Stark shift of 2-vinylthiophene at 5 kV/cm

Treat 2-vinylthiophene (SMILES C=Cc1cccs1), with the dihedral S–C–C–C near 180°, as a rigid rotor with principal axes a, b and c, ignoring nuclear spin and any torsion or inversion (whose tunnelling can average away a component of a real dipole). Its calculated dipole (B3LYP/def2-SVPD) is 0.2 D along the a axis and 0.56 D along the b axis. With no angular momentum about the field, a state is a function of the field's direction n = (x, y, z) in the frame (a, b, c). In GHz, with its rounded rotational constants, a coupling of 0.5034 per D·kV/cm and L = −i n×∇ on the unit sphere,

H = 4.94 L_x² + 1.75 L_y² + 1.29 L_z² − 0.5x − 1.41y.

Bound its lowest eigenvalue E, and how well 5 kV/cm orients the dipole. All claims are about this model, not about experiment.

Bounds, including derived ones and any figure marked "at least", are rounded outwards (lower ones down, upper ones up), and the field term's minimum is rounded down. Gaps and percentages come from the printed bounds.

The field term alone gives E ≥ −1.49603. To use the kinetic energy, take Barta's bound E ≥ min Hψ/ψ with ψ = exp(k·n). The linear part of this local energy is (3.04k_x − 0.5)x + (6.23k_y − 1.41)y, when k_z = 0, and the rest is −4.94(n×k)_x² − 1.75(n×k)_y² − 1.29(n×k)_z². Cancelling the linear part, with k ≈ (0.164, 0.226, 0), proves E ≥ −0.301. The better choice k = (0.14, 0.2, 0) has

Hψ/ψ ≈ −0.0744x − 0.164y − 0.0516x² + 0.0722xy − 0.0253y² − 0.2319z².

Add 0.232(x² + y² + z² − 1), which is zero, and complete the squares:

0.1804(x + 0.2002y − 0.2062)² + 0.1995(y − 0.3737)² + 0.0001z² − 0.2675.

Done in exact fractions, this gives E ≥ −0.268.

From above, k = (0.16, 0.223, 0) has |⟨n⟩| = coth 2|k| − 1/(2|k|) = 0.1794010, with |k| = 0.2744613, and energy (0.1794010/0.2744613)(1.52·0.16² + 3.115·0.223² − 0.5·0.16 − 1.41·0.223). Hence E ≤ −0.13112.

For a convergent ladder, keep the spherical harmonics up to J, and within the rest replace the field term by its minimum, about −1.49603. That lowers H and leaves only shell J + 1 coupled; higher shells lie above 1.29(J + 2)(J + 3) − 1.49603. At J = 0 the coupled levels solve E = −0.5²/[3(1.544 − E)] − 1.41²/[3(4.734 − E)], the rest of shell 1 lies at 5.194, and the bound is the least of all these.

J | lower | Ritz (upper) | gap/|E| | time
0 | −0.19 | 0 | 145% | 4 ms
1 | −0.1316 | −0.1304 | 0.91% | 4 ms
2 | −0.1314351 | −0.1314333 | 0.0014% | 5 ms
3 | −0.13143498 | −0.13143497 | 7.6×10⁻⁶% | 6 ms

So the exponentials miss E by 104% from below and 0.24% from above, and the ladder passes them at J = 0 and J = 2. Second-order perturbation theory, −(0.5²/3.04 + 1.41²/6.23)/3 = −0.13378, is too low by at least 0.0023. Harmonic libration about the field, with quanta 1.965 and 3.703, gives half their sum less 1.49603, or 1.338, too high by at least 1.4. Taken alone, the dipole along a gives [−0.027234, −0.027233] and the dipole along b gives [−0.10517, −0.10516]; their sum is too low by at least 0.00095.

E is concave in the field, and its slope against the relative field is −√(0.5² + 1.41²)⟨cos⟩, for the angle between dipole and field. At 4.95 and 5.05 kV/cm it is at least −0.128864 and −0.134031, against at most −0.131434 midway. So (−0.128864 + 0.131434)/0.01 ≤ √(0.5² + 1.41²)⟨cos⟩ ≤ (−0.131434 + 0.134031)/0.01, and for 2-vinylthiophene ⟨cos⟩ lies in [0.1717, 0.1736]. The last Ritz state has ⟨n⟩ = (0.104, 0.146, 0), uncertified, for a dipole along (0.334, 0.942, 0). The next eigenvalue of this H, 3.04 above E without a field, lies in [3.009732, 3.009733] by the last row's matrices, which is 3.14116 to 3.14117 above it.

Gaps and ratios use the printed bounds unless stated. Intermediate decimals and uncertified values are each rounded from full precision. The comparisons with E use the table's best bounds, which are tighter than the worked exponentials'.